Eight spin-polarized electrons on Haldane's sphere at 2l = 26 with softened Coulomb repulsion in the n = 1 level

N = 8 spin-polarized electrons share the 27 orbitals of one Landau level on a sphere, a finite shell with l = 13. That is the value 2l = (7/2) N − 2 of Jain's ν = 2/7 state. With n_m the number of pairs of angular momentum 2l − m (m odd), and Haldane's pseudopotentials V_m as coefficients,
H = 0.3071 n₁ + 0.2611 n₃ + 0.2277 n₅ + 0.2045 n₇ + 0.1882 n₉ + 0.1763 n₁₁ + 0.1674 n₁₃ + 0.1607 n₁₅ + 0.1557 n₁₇ + 0.1519 n₁₉ + 0.1492 n₂₁ + 0.1474 n₂₃ + 0.1464 n₂₅.
These are the rounded values for 1/√(r² + 4) (in units of e²/εℓ) in the n = 1 Landau level, with r the chord in magnetic lengths ℓ and radius √12. There is no neutralizing background. Bound the ground-state energy E.

Bounds are rounded outwards (lower ones down, upper ones up), and the certificate's constant down. Gaps come from the printed numbers, and the shares of the excess are rounded to sum to 100%.

The 13 numbers n_m ≥ 0 sum to 28. Spread evenly over the pair states they give 5.9285, the mean energy of all 2,220,075 states. The occupations 110000000000011111000000001 of the L_z orbitals give E ≤ 5.6398. An unrestricted determinant (0.2 s) gives E ≤ 5.5942. The best vector in 46,029 occupation states (3 s) gives E ≤ 5.5455. Gaps to the best upper bound are given as shares of the 0.3830 gained below that mean.

Minimizing ⟨H⟩ over mean n_m, under conditions that every state obeys, bounds E from below. The rank-k density multipole has the square G_k = 8 + 2 Σ R_k(m) n_m ≥ 0, where the 6j symbol in R_k(m) = 27(−1)^m{13 13 26−m; 13 13 k} makes it a polynomial in x = (26 − m)(27 − m)/364 − 1: R₁ = x, R₂ = (1092 x² + 3 x − 364)/725.
With G₁ alone, the minimum 5.3066 has n₇ = 84/37 and n₉ = 952/37, where R₁ ≈ 0.044, −0.159 and G₁ = 0. Dually, with rounded multipliers, every V_m ≥ 0.2009 + 0.0802 R₁, and Σ R_k n_m ≥ −4, so E ≥ 28·0.2009 − 4·0.0802 ≥ 5.3044.
With G₁ and G₂ alone, the minimum 5.4952 has n₅ ≈ 5.84, n₇ ≈ 15.86 and n₂₅ ≈ 6.30, where R₂ ≈ −0.392, −0.499, 0.984 and G₁ = G₂ = 0. Dually, again with rounded multipliers, every V_m ≥ 0.2128 + 0.0912 R₁ + 0.0247 R₂, so E ≥ 28·0.2128 − 4·0.1159 ≥ 5.4948.
With G₁, …, G₃ alone, the minimum 5.5270 has n₅ ≈ 13.30, n₇ ≈ 4.13, n₁₅ ≈ 1.71 and n₁₇ ≈ 8.87, where R₃ ≈ −0.364, −0.073, 0.314, 0.068 and G₁ = G₂ = G₃ = 0.
With G₁, …, G₈ alone, the minimum 5.5271 has n₁ ≈ 0.0497, n₅ ≈ 12.91, n₇ ≈ 4.59, n₁₅ ≈ 1.29 and n₁₇ ≈ 9.15, where R₇ ≈ −0.404, −0.234, −0.155, −0.314, 0.017 and G₁ = G₂ = G₃ = G₇ = 0.
Each row gives the bound, and the multipole that its minimum violates most, both from unrounded n_m.
conditions | E ≥ | gap | worst multipole | time
G_k, k ≤ 1 | 5.3066 | 62% | G₂ = −18 | <1 ms
G_k, k ≤ 2 | 5.4952 | 13% | G₃ = −11 | <1 ms
G_k, k ≤ 3 | 5.5270 | 4.8% | G₁₄ = −1.1 | 1 ms
G_k, k ≤ 4 | 5.5270 | 4.8% | G₁₄ = −1.1 | 1 ms
G_k, k ≤ 5 | 5.5270 | 4.8% | G₁₄ = −1.1 | 1 ms
G_k, k ≤ 6 | 5.5270 | 4.8% | G₁₄ = −1.1 | 2 ms
G_k, k ≤ 8 | 5.5271 | 4.8% | G₁₇ = −1.0 | 2 ms
G_k, k ≤ 10 | 5.5271 | 4.8% | G₁₇ = −1.0 | 3 ms
G_k, k ≤ 12 | 5.5271 | 4.8% | G₁₇ = −1.0 | 4 ms
G_k, k ≤ 16 | 5.5271 | 4.8% | all ≥ 0 | 10 ms
Onsager's choice, subtracting the potential's own multipole expansion, gives 5.5176 (gap 7.3%).

A rounded certificate for the full linear program subtracts
0.0484 G₁ + 0.0161 G₂ + 0.0035 G₃ + 0.0001 G₇ + 0.0001 G₁₅
from H, leaving the constant −0.545600 and pair energies ≥ 0.216825. So E ≥ 28·0.216825 − 0.545600 ≥ 5.5255. The best trial state's excess of 0.0200 over that sits, by unrounded values, in G₃ (43%), G₂ (30%), n₃ (7%) and G₇ (4%), with the other 16% in smaller terms. The unrounded certificate, which isn't printed, proves the stronger 5.5271.

For cubic O, O†O + OO† has no three-body part, so it constrains the n_m too. Its positivity for O = a†a†a† (T1: 35 blocks up to 5×5, 60 ms) leaves the bound as it is. Adding O = a†a†a (T2: 39 blocks up to 13×13, 0.2 s) gives 5.5401 (gap 1.4%). In all, 5.5401 ≤ E ≤ 5.5455, with the lower bound from the run with T2, whose own certificate isn't printed.

The mean n_m for m ≤ 19 at each optimum, and the structure factor from all the unrounded n_m (uncertified):
m | x | spread evenly | linear program | + T1, T2 | best trial
1 | 0.79 | 4.07 | 0.07 | 0.00 | 0.02
3 | 0.52 | 3.75 | 0 | 3.20 | 3.62
5 | 0.27 | 3.43 | 12.84 | 6.78 | 6.24
7 | 0.04 | 3.11 | 4.60 | 4.49 | 4.32
9 | −0.16 | 2.79 | 0 | 2.74 | 2.65
11 | −0.34 | 2.47 | 0 | 1.93 | 2.02
13 | −0.50 | 2.15 | 0 | 1.70 | 1.94
15 | −0.64 | 1.83 | 2.29 | 1.77 | 1.96
17 | −0.75 | 1.52 | 7.32 | 1.72 | 1.84
19 | −0.85 | 1.20 | 0.88 | 1.55 | 1.51
G_k/8 for k = 1, …, 12, linear program: 0, 0, 0, 0.87, 3.24, 0.49, 0, 0.90, 0.62, 2.02, 1.52, 0.71.
+ T1, T2: 0.00, 0.03, 0.20, 1.32, 1.57, 1.06, 0.88, 0.89, 1.00, 1.04, 0.97, 0.82.
Best trial: 0.00, 0.05, 0.31, 1.16, 1.56, 1.09, 0.93, 0.93, 0.99, 0.98, 0.90, 0.78.

Adding ⟨H⟩ ≤ 5.5455 and extremizing each quantity proves that every ground state has ⟨n₁⟩ ≤ 1.65, ⟨n₃⟩ ≤ 4.95, 5.24 ≤ ⟨G₅⟩ ≤ 19.30 and G₁ ≤ 0.113. As L(L + 1) = 182 G₁, its angular momentum is L ≤ 4, out of a possible 76.